Li₄H¹²⁺ as an even chain of five: a lower bound from the local energy, built term by term

An electron moves around these fixed nuclei, with positions (x, y, z) in bohr:
  1: charge 1 at (0, 0, −2.97)
  2: charge 3 at (0, 0, −1.77)
  3: charge 3 at (0, 0, −0.57)
  4: charge 3 at (0, 0, 0.63)
  5: charge 3 at (0, 0, 1.83)
E is the ground-state energy. In atomic units, without the constant repulsion between the nuclei, H = −∇²/2 + V, where V is the sum over the nuclei of −(charge)/(distance from the nucleus). Write Δ for ∇².
A variational calculation with many Gaussians gives E ≈ −11.55 (computed). The task is to prove a lower bound without a basis set.

Terms that are alike share a coefficient, and are written as sums:
  Σ is over all the nuclei
  Σ_A is over nucleus 1
  Σ_B is over nucleus 2
  Σ_C is over nucleus 3
  Σ_D is over nucleus 4
  Σ_F is over nucleus 5
  Σ_K is over the pair (1, 2), 1.2 apart
  Σ_L is over the pair (2, 3), 1.2 apart
  Σ_M is over the pair (3, 4), 1.2 apart
  Σ_N is over the pair (4, 5), 1.2 apart
Inside a sum, a is the electron's distance from the first nucleus and b from the second. So |∇a| = 1 and Δa = 2/a, and c = ∇a·∇b is the cosine of the angle between the directions to the two nuclei. Also r² = x² + y² + z².

The local energy of φ = exp(−S) is
  W = Hφ/φ = V + ΔS/2 − |∇S|²/2.
For any state ψ, integration by parts gives ⟨ψ|H − W|ψ⟩ = ∫|∇ψ − ψ∇φ/φ|²/2 ≥ 0, so E ≥ inf W (Barta's inequality). Here S must be finite inside the region. It may have cusps, but no kink across a surface, which would add a delta function to W. W is concave in the coefficients of S, so optimizing them is a convex problem with one constraint for each configuration, and only a few constraints are active. Adding a multiple of f to S changes W at the rate Δf/2 − ∇S·∇f. It can raise the best bound by at most its coefficient times the sum of these rates, weighted by the active constraints' Lagrange multipliers. Limits are for ε → 0⁺. Where W diverges, the constraint is that its leading coefficient is not negative, and the rates are those of that coefficient. The rates use the printed coefficients. Multipliers and optimized values are only computed. The multipliers add up to 1, apart from those where W diverges, and negligible ones are left out. “Proved” means that W ≥ the bound was verified for all configurations by interval arithmetic on boxes, with 1/r as a coordinate far away, and with each pole bounded through its coefficient. Proved bounds are rounded down, and the gaps and their percentages come from the bounds and E as printed.

Start with S = α Σ_A(a) + β Σ_B(a) + γ Σ_C(a) + δ Σ_D(a) + η Σ_F(a), a product of orbitals on all the nuclei. W's poles at the nuclei must not be negative, so α ≥ 1, β ≥ 3, γ ≥ 3, δ ≥ 3 and η ≥ 3. But far away all the ∇a are parallel, so |∇S|² tends to at least 169, and the best bound is only −169/2. S needs each cusp only near its own nucleus.

Each new term comes from a scan of simple ones, with additive constants sized from the variational calculation. Every candidate in turn is added, with all the coefficients roughly optimized, and one is picked by how close its bound comes to the computed E, with a penalty for a long formula. The other candidates shown are sampled afterwards, favouring those that gain, but leaving out any that beat it or nearly tie. Pairs of the candidates shown are tried too, though some may be skipped. A pair is kept only if it looks clearly better than those tried that include the term picked and have no tiny coefficient. The search also tries dropping a term that it added earlier. These tries are reported only when they are adopted.

Round 1. About 430 candidates are tried for a term ζf, including these:
  f = Σ_C(ln(1 + a)), Δf = Σ_C(2/(a(1 + a)) − 1/(1 + a)²).
  f = Σ_K(a/(a + b)), Δf = Σ_K(2/(a(a + b)) − 2(2 + c)/(a + b)² − 2a/(b(a + b)²) + 4a(1 + c)/(a + b)³).
  f = Σ_N((a − b)²), Δf = Σ_N(12 − 4a/b − 4b/a − 4c).
  f = ln(Σ(exp(−2.5a))), for which, with m for the sum, ∇m = Σ((−2.5 exp(−2.5a))∇a), Δm = Σ((6.25 − 5/a) exp(−2.5a)) and Δf = Δm/m − |∇m|²/m².
With all the coefficients optimized again:
  f | best ζ | bound
  Σ_C(ln(1 + a)) | 16 | −15.9
  Σ_K(a/(a + b)) | no gain (meaning under about 1% of what is left to gain)
  Σ_N((a − b)²) | −0.72 | −53.1
  ln(Σ(exp(−2.5a))) | −1.3 | −11.9
Keep ln(Σ(exp(−2.5a))), so that S = α Σ_A(a) + β Σ_B(a) + γ Σ_C(a) + δ Σ_D(a) + η Σ_F(a) + ζ ln(Σ(exp(−2.5a))).
With ζ = −1.27, η = 0.4, δ = 0.14, γ = 0.13, β = 0.2 and α = 0.28, E ≥ −11.96 is proved, which leaves a gap of 0.41 to the computed E.
At the optimum, the active constraints are:
  (1) (0.33, 0, −0.59), 0.33 from nucleus 3: multiplier 0.941
  (2) (0, 0, 0.77), 0.14 from nucleus 4: multiplier 0.05
  (3) (0, 0, 2.37), 0.54 from nucleus 5: multiplier 0.009
  (4) (ε, 0, −0.57), on nucleus 3: εW → γ − 2.26ζ − 3 (to three digits), multiplier 0.17

Round 2. About 410 candidates are tried for a term κf, including these:
  f = ln(Σ_A(exp(−4a)) + Σ_B(exp(−4a)) + 5 Σ_C(exp(−4a)) + Σ_D(exp(−4a)) + Σ_F(exp(−4a))).
  f = Σ_M(1/(a² + b²)), Δf = Σ_M(−12/(a² + b²)² + 8a²/(a² + b²)³ + 8b²/(a² + b²)³ + 16abc/(a² + b²)³).
  f = ln(Σ_A(exp(−2.5a)) + 0.5 Σ_B(exp(−2.5a)) + Σ_C(exp(−2.5a)) + Σ_D(exp(−2.5a)) + Σ_F(exp(−2.5a))).
  f = ln(Σ(1/(2 + a)⁴)), for which, with m for the sum, ∇m = Σ((−4/(2 + a)⁵)∇a), Δm = Σ(20/(2 + a)⁶ − 8/(a(2 + a)⁵)) and Δf = Δm/m − |∇m|²/m².
The rates are left out, because not all their weighted sums are reliable.
With all the coefficients optimized again:
  f | best κ | bound
  ln(Σ_A(exp(−4a)) + Σ_B(exp(−4a)) + 5 Σ_C(exp(−4a)) + Σ_D(exp(−4a)) + Σ_F(exp(−4a))) | −0.092 | −11.84
  Σ_M(1/(a² + b²)) | 0.029 | −11.92
  ln(Σ_A(exp(−2.5a)) + 0.5 Σ_B(exp(−2.5a)) + Σ_C(exp(−2.5a)) + Σ_D(exp(−2.5a)) + Σ_F(exp(−2.5a))) | −1.2 | −11.82
  ln(Σ(1/(2 + a)⁴)) | 0.21 | −11.90
Keep ln(Σ_A(exp(−2.5a)) + 0.5 Σ_B(exp(−2.5a)) + Σ_C(exp(−2.5a)) + Σ_D(exp(−2.5a)) + Σ_F(exp(−2.5a))), so that S = α Σ_A(a) + β Σ_B(a) + γ Σ_C(a) + δ Σ_D(a) + η Σ_F(a) + ζ ln(Σ(exp(−2.5a))) + κ ln(Σ_A(exp(−2.5a)) + 0.5 Σ_B(exp(−2.5a)) + Σ_C(exp(−2.5a)) + Σ_D(exp(−2.5a)) + Σ_F(exp(−2.5a))).
With κ = −1.2, ζ = −0.1, η = 0.4, δ = 0.1, γ = 0, β = 0.4 and α = 0.07, E ≥ −11.83 is proved, which leaves a gap of 0.28.
At the optimum, the active constraints are:
  (1) (0.4, 0, −0.46), 0.41 from nucleus 3: multiplier 0.77
  (2) (0.14, 0, 0.08), 0.57 from nucleus 4: multiplier 0.09
  (3) (0, 0, −1.9), 0.13 from nucleus 2: multiplier 0.07
  (4) (0.42, 0, 0.55), 0.43 from nucleus 4: multiplier 0.07
  (5) (ε, 0, −0.57), on nucleus 3: εW → γ − 2.26ζ − 2.32κ − 3 (to three digits), multiplier 0.48

Round 3. The term ln(Σ(exp(−2.5a))) now adds little, as the others alone can reach −11.822.
Drop it, so that S = α Σ_A(a) + β Σ_B(a) + γ Σ_C(a) + δ Σ_D(a) + η Σ_F(a) + κ ln(Σ_A(exp(−2.5a)) + 0.5 Σ_B(exp(−2.5a)) + Σ_C(exp(−2.5a)) + Σ_D(exp(−2.5a)) + Σ_F(exp(−2.5a))).
With κ = −1.3, η = 0.5, δ = 0.06, γ = −0.01, β = 0.4 and α = 0.15, E ≥ −11.83 is proved, which leaves a gap of 0.28.
At the optimum, the active constraints are:
  (1) (0.428, 0, −0.42), 0.45 from nucleus 3: multiplier 0.72
  (2) (0.42, 0, 0.5), 0.44 from nucleus 4: multiplier 0.12
  (3) (0, 0, −1.9), 0.13 from nucleus 2: multiplier 0.08
  (4) (0, 0, 0.06), 0.57 from nucleus 4: multiplier 0.08
  (5) (ε, 0, −0.57), on nucleus 3: εW → γ − 2.32κ − 3 (to three digits), multiplier 0.52

Round 4. About 420 candidates are tried for a term ζf, including these:
  f = Σ_K((a − b)³), Δf = Σ_K(−6a²/b + 30a + 6b²/a − 30b − 12ac + 12bc).
  f = Σ_M((a − b)⁴), Δf = Σ_M(8(a − b)³/a − 8(a − b)³/b + 24(1 − c)(a − b)²).
  f = Σ_L(ln(a² + b²)), Δf = Σ_L(12/(a² + b²) − 4a²/(a² + b²)² − 4b²/(a² + b²)² − 8abc/(a² + b²)²).
  f = Σ_L(1/(0.2 + ab)), Δf = Σ_L(−2a/(b(0.2 + ab)²) − 2b/(a(0.2 + ab)²) − 2c/(0.2 + ab)² + 2a²/(0.2 + ab)³ + 2b²/(0.2 + ab)³ + 4abc/(0.2 + ab)³).
  f = Σ_N((a − b)³), Δf = Σ_N(−6a²/b + 30a + 6b²/a − 30b − 12ac + 12bc).
  f = z²/√(0.2 + r²), Δf = −7z²/((0.2 + r²)√(0.2 + r²)) + 3r²z²/((0.2 + r²)²√(0.2 + r²)) + 2/√(0.2 + r²).
With all the coefficients optimized again:
  f | rates at (1), (2), (3), (4), (5) | weighted sum | best ζ | bound
  Σ_K((a − b)³) | 0.34, 0.19, 9.8, −0.93, 0 | 0.98 | 0.17 | −11.780
  Σ_M((a − b)⁴) | 6.5, 7.0, −2.5, 0.087, −6.9 | 1.7 | no gain
  Σ_L(ln(a² + b²)) | −1.5, 0.14, −3.0, 1.1, 0 | −1.2 | −0.10 | −11.775
  Σ_L(1/(0.2 + ab)) | 6.0, 0.25, −7.9, −0.28, −30 | −12 | −0.0017 | −11.810
  Σ_N((a − b)³) | −0.71, −2.6, 0.55, 5.1, 0 | −0.37 | −0.031 | −11.818
  z²/√(0.2 + r²) | 1.3, 1.2, −3.7, 2.2, 0 | 0.96 | 0.039 | −11.794
Keep Σ_L(ln(a² + b²)), so that S = α Σ_A(a) + β Σ_B(a) + γ Σ_C(a) + δ Σ_D(a) + η Σ_F(a) + κ ln(Σ_A(exp(−2.5a)) + 0.5 Σ_B(exp(−2.5a)) + Σ_C(exp(−2.5a)) + Σ_D(exp(−2.5a)) + Σ_F(exp(−2.5a))) + ζ Σ_L(ln(a² + b²)).
With ζ = −0.1, κ = −1.29, η = 0.44, δ = 0.071, γ = 0.02, β = 0.75 and α = −0.14, E ≥ −11.78 is proved, which leaves a gap of 0.23.

Round 5. About 420 candidates are tried for a term νf, including these:
  f = ln(Σ(1/(0.1 + a²))), for which, with m for the sum, ∇m = Σ((−2a/(0.1 + a²)²)∇a), Δm = Σ(8a²/(0.1 + a²)³ − 6/(0.1 + a²)²) and Δf = Δm/m − |∇m|²/m².
  f = Σ_L((a − b)⁴), Δf = Σ_L(8(a − b)³/a − 8(a − b)³/b + 24(1 − c)(a − b)²).
  f = Σ_K(b/(0.5 + a)), Δf = Σ_K(2/(b(0.5 + a)) − 2b/(a(0.5 + a)²) − 2c/(0.5 + a)² + 2b/(0.5 + a)³).
  f = Σ_K(b/(0.1 + a)), Δf = Σ_K(2/(b(0.1 + a)) − 2b/(a(0.1 + a)²) − 2c/(0.1 + a)² + 2b/(0.1 + a)³).
  f = ln(Σ_A(exp(−2.5a)) + Σ_B(exp(−2.5a)) + Σ_C(exp(−2.5a)) + Σ_D(exp(−2.5a)) + 5 Σ_F(exp(−2.5a))).
  f = ln(Σ_A(exp(−2.5a)) + Σ_B(exp(−2.5a)) + 30 Σ_C(exp(−2.5a)) + Σ_D(exp(−2.5a)) + Σ_F(exp(−2.5a))).
  f = ln(Σ_A(exp(−2.5a)) + Σ_B(exp(−2.5a)) + Σ_C(exp(−2.5a)) + 0.7 Σ_D(exp(−2.5a)) + Σ_F(exp(−2.5a))).
With all the coefficients optimized again:
  f | best ν | bound
  ln(Σ(1/(0.1 + a²))) | 0.0067 | −11.767
  Σ_L((a − b)⁴) | no gain
  Σ_K(b/(0.5 + a)) | no gain
  Σ_K(b/(0.1 + a)) | no gain
  ln(Σ_A(exp(−2.5a)) + Σ_B(exp(−2.5a)) + Σ_C(exp(−2.5a)) + Σ_D(exp(−2.5a)) + 5 Σ_F(exp(−2.5a))) | 0.088 | −11.751
  ln(Σ_A(exp(−2.5a)) + Σ_B(exp(−2.5a)) + 30 Σ_C(exp(−2.5a)) + Σ_D(exp(−2.5a)) + Σ_F(exp(−2.5a))) | 0.018 | −11.771
  ln(Σ_A(exp(−2.5a)) + Σ_B(exp(−2.5a)) + Σ_C(exp(−2.5a)) + 0.7 Σ_D(exp(−2.5a)) + Σ_F(exp(−2.5a))) | 0.12 | −11.760
Keep ln(Σ_A(exp(−2.5a)) + Σ_B(exp(−2.5a)) + Σ_C(exp(−2.5a)) + Σ_D(exp(−2.5a)) + 5 Σ_F(exp(−2.5a))), so that S = α Σ_A(a) + β Σ_B(a) + γ Σ_C(a) + δ Σ_D(a) + η Σ_F(a) + κ ln(Σ_A(exp(−2.5a)) + 0.5 Σ_B(exp(−2.5a)) + Σ_C(exp(−2.5a)) + Σ_D(exp(−2.5a)) + Σ_F(exp(−2.5a))) + ζ Σ_L(ln(a² + b²)) + ν ln(Σ_A(exp(−2.5a)) + Σ_B(exp(−2.5a)) + Σ_C(exp(−2.5a)) + Σ_D(exp(−2.5a)) + 5 Σ_F(exp(−2.5a))).
With ν = 0.09, ζ = −0.08, κ = −1.37, η = 0.46, δ = 0.07, γ = 0.03, β = 0.64 and α = −0.048, E ≥ −11.76 is proved, which leaves a gap of 0.21.
At the optimum, the active constraints with the largest multipliers, apart from those where W diverges, are:
  (1) (0.43, 0, 0.73), 0.44 from nucleus 4: multiplier 0.4
  (2) (0, 0, −0.02), 0.55 from nucleus 3: multiplier 0.37
  (3) (0, 0, −1.95), 0.18 from nucleus 2: multiplier 0.08
  (4) (0, 0, −0.97), 0.40 from nucleus 3: multiplier 0.06

Round 6. About 420 candidates are tried for a term τf, including these:
  f = Σ_M((a − b)³), Δf = Σ_M(−6a²/b + 30a + 6b²/a − 30b − 12ac + 12bc).
  f = Σ_L(ln(0.5 + (a − b)²)), Δf = Σ_L(4(a − b)/(a(0.5 + (a − b)²)) − 4(a − b)/(b(0.5 + (a − b)²)) + 4(1 − c)/(0.5 + (a − b)²) + 8(a − b)²(c − 1)/(0.5 + (a − b)²)²).
  f = ln(Σ_A(exp(−4a)) + Σ_B(exp(−4a)) + Σ_C(exp(−4a)) + Σ_D(exp(−4a)) + 5 Σ_F(exp(−4a))).
  f = Σ_B(ln(0.05 + a²)), Δf = Σ_B(6/(0.05 + a²) − 4a²/(0.05 + a²)²).
  f = ln(5 Σ_A(exp(−3a)) + Σ_B(exp(−3a)) + Σ_C(exp(−3a)) + Σ_D(exp(−3a)) + Σ_F(exp(−3a))).
  f = ln(Σ_A(exp(−3a)) + Σ_B(exp(−3a)) + Σ_C(exp(−3a)) + Σ_D(exp(−3a)) + 2 Σ_F(exp(−3a))).
With all the coefficients optimized again:
  f | best τ | bound
  Σ_M((a − b)³) | no gain
  Σ_L(ln(0.5 + (a − b)²)) | −0.012 | −11.747
  ln(Σ_A(exp(−4a)) + Σ_B(exp(−4a)) + Σ_C(exp(−4a)) + Σ_D(exp(−4a)) + 5 Σ_F(exp(−4a))) | 0.034 | −11.736
  Σ_B(ln(0.05 + a²)) | 0.017 | −11.746
  ln(5 Σ_A(exp(−3a)) + Σ_B(exp(−3a)) + Σ_C(exp(−3a)) + Σ_D(exp(−3a)) + Σ_F(exp(−3a))) | 0.21 | −11.723
  ln(Σ_A(exp(−3a)) + Σ_B(exp(−3a)) + Σ_C(exp(−3a)) + Σ_D(exp(−3a)) + 2 Σ_F(exp(−3a))) | 0.16 | −11.732
Keep ln(5 Σ_A(exp(−3a)) + Σ_B(exp(−3a)) + Σ_C(exp(−3a)) + Σ_D(exp(−3a)) + Σ_F(exp(−3a))), so that S = α Σ_A(a) + β Σ_B(a) + γ Σ_C(a) + δ Σ_D(a) + η Σ_F(a) + κ ln(Σ_A(exp(−2.5a)) + 0.5 Σ_B(exp(−2.5a)) + Σ_C(exp(−2.5a)) + Σ_D(exp(−2.5a)) + Σ_F(exp(−2.5a))) + ζ Σ_L(ln(a² + b²)) + ν ln(Σ_A(exp(−2.5a)) + Σ_B(exp(−2.5a)) + Σ_C(exp(−2.5a)) + Σ_D(exp(−2.5a)) + 5 Σ_F(exp(−2.5a))) + τ ln(5 Σ_A(exp(−3a)) + Σ_B(exp(−3a)) + Σ_C(exp(−3a)) + Σ_D(exp(−3a)) + Σ_F(exp(−3a))).
With τ = 0.2, ν = 0.22, ζ = −0.08, κ = −1.756, η = 0.5, δ = 0.004, γ = −0.006, β = 0.67 and α = −0.08, E ≥ −11.73 is proved, which leaves a gap of 0.18.
At the optimum, the active constraints with the largest multipliers, apart from those where W diverges, are:
  (1) (0.32, 0, −0.49), 0.33 from nucleus 3: multiplier 0.52
  (2) (0.5, 0, 0.79), 0.52 from nucleus 4: multiplier 0.3
  (3) (0, 0, −1.14), 0.57 from nucleus 3: multiplier 0.07
  (4) (0, 0, 0.23), 0.40 from nucleus 4: multiplier 0.07

Round 7. About 410 candidates are tried for a term ξf, including these:
  f = Σ_M(b/(1 + a)), Δf = Σ_M(2/(b(1 + a)) − 2b/(a(1 + a)²) − 2c/(1 + a)² + 2b/(1 + a)³).
  f = Σ_L(ln(0.05 + ab)), Δf = Σ_L(2a/(b(0.05 + ab)) + 2b/(a(0.05 + ab)) + 2c/(0.05 + ab) − a²/(0.05 + ab)² − b²/(0.05 + ab)² − 2abc/(0.05 + ab)²).
  f = Σ_K(a/(0.5 + b)), Δf = Σ_K(2/(a(0.5 + b)) − 2a/(b(0.5 + b)²) − 2c/(0.5 + b)² + 2a/(0.5 + b)³).
  f = ln(Σ_A(exp(−3a)) + Σ_B(exp(−3a)) + Σ_C(exp(−3a)) + Σ_D(exp(−3a)) + 2 Σ_F(exp(−3a))).
  f = ln(Σ_A(exp(−3a)) + Σ_B(exp(−3a)) + Σ_C(exp(−3a)) + Σ_D(exp(−3a)) + 0.2 Σ_F(exp(−3a))).
  f = ln(Σ_A(exp(−4a)) + Σ_B(exp(−4a)) + 0.7 Σ_C(exp(−4a)) + Σ_D(exp(−4a)) + Σ_F(exp(−4a))).
With all the coefficients optimized again:
  f | best ξ | bound
  Σ_M(b/(1 + a)) | no gain
  Σ_L(ln(0.05 + ab)) | no gain
  Σ_K(a/(0.5 + b)) | 0.11 | −11.711
  ln(Σ_A(exp(−3a)) + Σ_B(exp(−3a)) + Σ_C(exp(−3a)) + Σ_D(exp(−3a)) + 2 Σ_F(exp(−3a))) | no gain
  ln(Σ_A(exp(−3a)) + Σ_B(exp(−3a)) + Σ_C(exp(−3a)) + Σ_D(exp(−3a)) + 0.2 Σ_F(exp(−3a))) | −0.50 | −11.691
  ln(Σ_A(exp(−4a)) + Σ_B(exp(−4a)) + 0.7 Σ_C(exp(−4a)) + Σ_D(exp(−4a)) + Σ_F(exp(−4a))) | −0.021 | −11.720
Keep ln(Σ_A(exp(−3a)) + Σ_B(exp(−3a)) + Σ_C(exp(−3a)) + Σ_D(exp(−3a)) + 0.2 Σ_F(exp(−3a))), so that S = α Σ_A(a) + β Σ_B(a) + γ Σ_C(a) + δ Σ_D(a) + η Σ_F(a) + κ ln(Σ_A(exp(−2.5a)) + 0.5 Σ_B(exp(−2.5a)) + Σ_C(exp(−2.5a)) + Σ_D(exp(−2.5a)) + Σ_F(exp(−2.5a))) + ζ Σ_L(ln(a² + b²)) + ν ln(Σ_A(exp(−2.5a)) + Σ_B(exp(−2.5a)) + Σ_C(exp(−2.5a)) + Σ_D(exp(−2.5a)) + 5 Σ_F(exp(−2.5a))) + τ ln(5 Σ_A(exp(−3a)) + Σ_B(exp(−3a)) + Σ_C(exp(−3a)) + Σ_D(exp(−3a)) + Σ_F(exp(−3a))) + ξ ln(Σ_A(exp(−3a)) + Σ_B(exp(−3a)) + Σ_C(exp(−3a)) + Σ_D(exp(−3a)) + 0.2 Σ_F(exp(−3a))).
With ξ = −0.5, τ = 0.6, ν = 0.2, ζ = −0.04, κ = −1.573, η = 0.42, δ = 0.067, γ = 0.085, β = 0.48 and α = 0.025, E ≥ −11.695 is proved, which leaves a gap of 0.15.

In all, S = 0.025 Σ_A(a) + 0.48 Σ_B(a) + 0.085 Σ_C(a) + 0.067 Σ_D(a) + 0.42 Σ_F(a) − 1.573 ln(Σ_A(exp(−2.5a)) + 0.5 Σ_B(exp(−2.5a)) + Σ_C(exp(−2.5a)) + Σ_D(exp(−2.5a)) + Σ_F(exp(−2.5a))) − 0.04 Σ_L(ln(a² + b²)) + 0.2 ln(Σ_A(exp(−2.5a)) + Σ_B(exp(−2.5a)) + Σ_C(exp(−2.5a)) + Σ_D(exp(−2.5a)) + 5 Σ_F(exp(−2.5a))) + 0.6 ln(5 Σ_A(exp(−3a)) + Σ_B(exp(−3a)) + Σ_C(exp(−3a)) + Σ_D(exp(−3a)) + Σ_F(exp(−3a))) − 0.5 ln(Σ_A(exp(−3a)) + Σ_B(exp(−3a)) + Σ_C(exp(−3a)) + Σ_D(exp(−3a)) + 0.2 Σ_F(exp(−3a)))
gives E ≥ −11.695. The gap is 1.3% of the binding energy, −E.